Partition function of an Ising antiferromagnet on a sawtooth ring of 8 triangles

Spins σ = ±1 on sites a to p have H = −ΣJσσ′ over 24 bonds.
J = −1: ac, ao, ap, cd, ce, de, fg, gh, ik, kl, mn, mo, no
J = −2: ab, bc, ef, eg, gi, hi, ij, jk, km, lm, op
Bound ln Z at kT = 3.

Bounds are rounded outwards (lower ones down, upper ones up), and the gaps between them come from the printed numbers.

As a trial state, keep only the tree ab, bc, ce, de, ef, eg, gi, hi, ij, jk, km, lm, mo, no, op. Correlations multiply along it, with t₁ = tanh(1/3) = 0.3215 and t₂ = tanh(2/3) = 0.5828, so the other bonds' J⟨σσ⟩ are: ac via b, −t₂²; ao via bcegijkm, t₁²t₂⁷; ap via bcegijkmo, −t₁²t₂⁸; cd via e, −t₁²; fg via e, −t₂²; gh via i, −t₂²; ik via j, −t₂²; kl via m, −t₂²; mn via o, −t₁². Gibbs–Bogoliubov adds (−2t₁² − 5t₂² + t₁²t₂⁷ − t₁²t₂⁸)/T to 16 ln 2 + 11 ln cosh(2/3) + 4 ln cosh(1/3), so ln Z ≥ 12.956. Retuning the tree's correlations gives 13.079, with hi moving most, to −0.47.

If a random tree contains each bond with probability ρ, then H is the mean of tree models with couplings J/ρ, and convexity bounds ln Z from above. With the two trees
ab, ap, bc, cd, ce, ef, eg, gi, hi, ij, ik, km, lm, no, op
ab, ac, ao, de, ef, fg, gh, hi, ij, jk, kl, km, mn, mo, op
equally likely, ln Z ≤ 16 ln 2 + (25/2) ln cosh(2/3) + (5/2) ln cosh(4/3) ≤ 15.453. Weighting all spanning trees by Π|J| makes ρ = |J| times the effective resistance: it runs from 427/974 on ac to 380/487 on op. The unrounded values give 15.359.

Any n sites can hold Σρ ≤ n − 1, and within that limit the best ρ evens out |J|/ρ. Taking the densest part each time, and then contracting it, gives the bonds among e, f, g, h, i, j, k, l, m, with Σ|J| = 20 for eight tree bonds; then ab, ac, bc, with Σ|J| = 5 for two tree bonds; then the rest, with Σ|J| = 10 for five tree bonds. So ln Z ≤ 16 ln 2 + 10 ln cosh(5/6) + 5 ln cosh(2/3) ≤ 15.260, whatever the signs.

Splitting Z by the relative signs of some spins merges them into one, which feels the sum of their fields. Each line bounds one branch's ln Z with its own best ρ, after any constant ΣJσσ′/T among the merged spins.
f = g: field −4e − h − 2i; −1/3 + 15 ln 2 + ln cosh(4/3) + 8 ln cosh(5/6) + 5 ln cosh(2/3) ≤ 14.315
f = −g: field h + 2i; 1/3 + 15 ln 2 + 8 ln cosh(5/6) + 2 ln cosh(2/3) + 4 ln cosh(1/2) ≤ 14.132
f = g = h: field −4e − 4i; −2/3 + 14 ln 2 + 2 ln cosh(4/3) + 6 ln cosh(5/6) + 5 ln cosh(2/3) ≤ 13.3687
f = g = −h: field −4e; 14 ln 2 + ln cosh(4/3) + 6 ln cosh(5/6) + 2 ln cosh(2/3) + 4 ln cosh(1/2) ≤ 13.1861
f = −g = h: field 0; 2/3 + 14 ln 2 + 6 ln cosh(5/6) + 2 ln cosh(2/3) + 4 ln cosh(1/2) ≤ 13.1454
f = −g = −h: field 4i; 14 ln 2 + ln cosh(4/3) + 6 ln cosh(5/6) + 2 ln cosh(2/3) + 4 ln cosh(1/2) ≤ 13.1861
f = g = h = e: field −c − d − 4i; −2 + 13 ln 2 + ln cosh(4/3) + 6 ln cosh(5/6) + 5 ln cosh(2/3) ≤ 10.6349
f = g = h = −e: field c + d − 4i; 2/3 + 13 ln 2 + ln cosh(4/3) + 6 ln cosh(5/6) + 5 ln cosh(2/3) ≤ 13.3016
f = g = −h = e: field −c − d; −4/3 + 13 ln 2 + 6 ln cosh(5/6) + 2 ln cosh(2/3) + 4 ln cosh(1/2) ≤ 10.4522
f = g = −h = −e: field c + d; 4/3 + 13 ln 2 + 6 ln cosh(5/6) + 2 ln cosh(2/3) + 4 ln cosh(1/2) ≤ 13.1189
f = −g = h = e: field −c − d; 2/3 + 13 ln 2 + 6 ln cosh(5/6) + 2 ln cosh(2/3) + 4 ln cosh(1/2) ≤ 12.4522
f = −g = h = −e: field c + d; 2/3 + 13 ln 2 + 6 ln cosh(5/6) + 2 ln cosh(2/3) + 4 ln cosh(1/2) ≤ 12.4522
f = −g = −h = e: field −c − d + 4i; 13 ln 2 + ln cosh(4/3) + 6 ln cosh(5/6) + 5 ln cosh(2/3) ≤ 12.6349
f = −g = −h = −e: field c + d + 4i; 13 ln 2 + ln cosh(4/3) + 6 ln cosh(5/6) + 5 ln cosh(2/3) ≤ 12.6349
The table sums Z over these branches and those of further splits, giving each its own retuned tree for the lower bound. The spins are picked greedily for the upper bound, in an untimed search. Gaps are relative to ln Z − 16 ln 2, which by enumeration is 2.284.
spins merged | ln Z ≥ | ln Z ≤ | gap | time
fg | 13.114 | 14.921 | 79% | 0.2 s
fgh | 13.143 | 14.612 | 64% | 0.2 s
fghe | 13.141 | 14.648 | 66% | 0.4 s
fghed | 13.195 | 14.500 | 57% | 0.6 s
fghedi | 13.193 | 14.534 | 59% | 1 s
fghedij | 13.224 | 14.245 | 45% | 2 s
fghedijm | 13.232 | 14.249 | 45% | 5 s

Of eight rings of 3 bonds, all are frustrated. Enumeration gives the levels −19 (×18), −17 (×190), −15 (×818), −13 (×1936), … and ln Z = 13.374. Bethe's choice ρ = 1 gives 14.082. At other temperatures, without branching, ln Z is bounded as follows.
T | tree ≥ | exact | reweighted ≤
12 | 11.24 | 11.27 | 11.38
6 | 11.66 | 11.77 | 12.21
3/2 | 17.31 | 17.87 | 24.72
3/4 | 28.21 | 28.91 | 47.40